Bound states of a network with eleven attractive vertices and one lead

The wires are AB, AD, AG, BC, CF, EG, FK, GH, GJ, IK, IL, IN, LM of length 1; DE, FH, GI, MN of length 2. A half-infinite lead starts at M. A continuous ψ has the energy ∫ψ′² + Σαψ(vertex)², with α = −3/2 at B, E, G and N; α = −1 at C, D, J, K and L; α = −1/2 at F and H; α = 0 at A, I and M. Count the levels λ = −κ² below the continuum, and bound them.

Bounds on λ and κ are rounded outwards (lower ones down, upper ones up), and for the supersolution κ coth κℓ is rounded down and κ/sinh κℓ up. Percentages and factors come from the printed bounds, and are rounded up.

For given vertex values, named after the vertices, the least energy is approached with ψ linear on the wires and nearly constant on the leads:

3A² + B²/2 + C² + D²/2 + 2F² + 3G² + H² + 7I²/2 + K² + L² + 3M²/2 − 2AB − 2AD − 2AG − 2BC − 2CF − DE − 2EG − FH − 2FK − 2GH − GI − 2GJ − 2IK − 2IL − 2IN − 2LM − MN
= (1/2)(B − 2A − 2C)² − (C + 2A + F)² + (1/2)(D − 2A − E)² − (1/2)(E + 2A + 2G)² + 5(A + 2F/5 + G/5)² + (H − F/2 − G)² + (39/20)(F − 6G/13 − 20K/39)² + (19/39)(K − 18G/19 − 39I/19)² + (56/19)(G − 55I/112 − 19J/56)² − (19/56)(J + 55I/38)² + (55/38)(I − 38L/55 − 38N/55)² + (17/55)(L − 55M/17 − 38N/17)² − (59/34)(M + 93N/59)² + (245/118)N².

With four negative squares, there are exactly four negative levels.

Cutting every wire at its midpoint lowers all levels, and forcing ψ = 0 at a vertex's neighbours raises the lowest. Either way, each attractive vertex is left at the centre of a star, whose κ solves one equation.

vertex | cut star | pinned star
B | κ[2 tanh(κ/2)] = 3/2, κ ≤ 1.307 | unbound: Σ1/ℓ = 2 ≥ 3/2
C, K, L | κ[2 tanh(κ/2)] = 1, κ ≤ 1.044 | unbound: Σ1/ℓ = 2 ≥ 1
D | κ[tanh(κ/2) + tanh(κ)] = 1, κ ≤ 0.888 | unbound: Σ1/ℓ = 3/2 ≥ 1
E, N | κ[tanh(κ/2) + tanh(κ)] = 3/2, κ ≤ 1.133 | unbound: Σ1/ℓ = 3/2 ≥ 3/2
F | κ[2 tanh(κ/2) + tanh(κ)] = 1/2, κ ≤ 0.514 | unbound: Σ1/ℓ = 5/2 ≥ 1/2
G | κ[4 tanh(κ/2) + tanh(κ)] = 3/2, κ ≤ 0.737 | unbound: Σ1/ℓ = 9/2 ≥ 3/2
H | κ[tanh(κ/2) + tanh(κ)] = 1/2, κ ≤ 0.602 | unbound: Σ1/ℓ = 3/2 ≥ 1/2
J | κ[tanh(κ/2)] = 1, κ ≤ 1.544 | unbound: Σ1/ℓ = 1 ≥ 1

So λ₁ ≥ −2.39. No pinned star binds, though the network does.

For given vertex values, the least energy plus κ²∫ψ² is a quadratic form. Its matrix Q has the diagonal α + κ×(leads) + Σκ coth κℓ and the off-diagonals −κ/sinh κℓ. At κ = 0.98, (κ coth κℓ, κ/sinh κℓ) is (1.301, 0.857) for ℓ = 1; (1.019, 0.282) for ℓ = 2. Rounded down and applied to (12, 21, 15, 14, 25, 7, 19, 11, 4, 55, 6, 4, 2, 5), Q gives

A: 3.903×12 − 0.857×(21 + 14 + 19) = 0.558
B: 1.102×21 − 0.857×(12 + 15) = 0.003
C: 1.602×15 − 0.857×(21 + 7) = 0.034
D: 1.320×14 − 0.857×12 − 0.282×25 = 1.146
E: 0.820×25 − 0.282×14 − 0.857×19 = 0.269
F: 3.121×7 − 0.857×(15 + 6) − 0.282×11 = 0.748
G: 4.723×19 − 0.857×(12 + 25 + 11 + 55) − 0.282×4 = 0.338
H: 1.820×11 − 0.282×7 − 0.857×19 = 1.763
I: 4.922×4 − 0.282×19 − 0.857×(6 + 4 + 5) = 1.475
J: 0.301×55 − 0.857×19 = 0.272
K: 1.602×6 − 0.857×(7 + 4) = 0.185
L: 1.602×4 − 0.857×(4 + 2) = 1.266
M: 3.300×2 − 0.857×4 − 0.282×5 = 1.762
N: 0.820×5 − 0.857×4 − 0.282×2 = 0.108

Such a positive vector with no negative row (a supersolution) makes Q positive semidefinite, so λ₁ ≥ −0.9604. In general Q has one negative pivot for each level below −κ². Take the pivots from A to N.

At κ = 0.968 they are 3.88, 0.899, 0.767, 1.03, 0.725, 2.09, 3.08, 1.50, 4.86, 0.011, 0.425, 1.22, 2.67, 0.216, and at 0.967 the negative one is N's −0.39, so −0.9371 ≤ λ₁ ≤ −0.9350.
At κ = 0.824 they are 3.65, 0.714, 0.311, 0.573, 0.415, −1.36, 5.73, 1.68, 4.52, 0.076, 0.115, 1.14, 2.22, 0.087, and at 0.823 the negative ones are F's −1.5 and N's −0.20, so −0.6790 ≤ λ₂ ≤ −0.6773.
At κ = 0.712 they are 3.49, 0.584, −0.122, 1.82, 0.390, 4.14, 1.29, 1.06, 4.15, −0.751, 0.972, 1.09, 1.90, 0.0014, and at 0.711 the negative ones are C's −0.13, J's −0.78 and N's −0.0013, so −0.5070 ≤ λ₃ ≤ −0.5055.
At κ = 0.493 they are 3.24, 0.375, −1.30, 0.640, −0.053, 4.99, 15.1, 1.05, 3.88, 0.0096, −0.535, 1.12, 1.40, 0.041, and at 0.492 the negative ones are C's −1.3, E's −0.055, K's −0.72 and N's −0.035, so −0.24305 ≤ λ₄ ≤ −0.24206.

Against those upper bounds, κ² of the deepest cut stars overstates the binding energies by at most a factor of 2.6, a factor of 2.6, a factor of 2.6 and a factor of 5.4, and the supersolution, with κ set just above the numerical ground state's, overstates the first by at most 2.8%.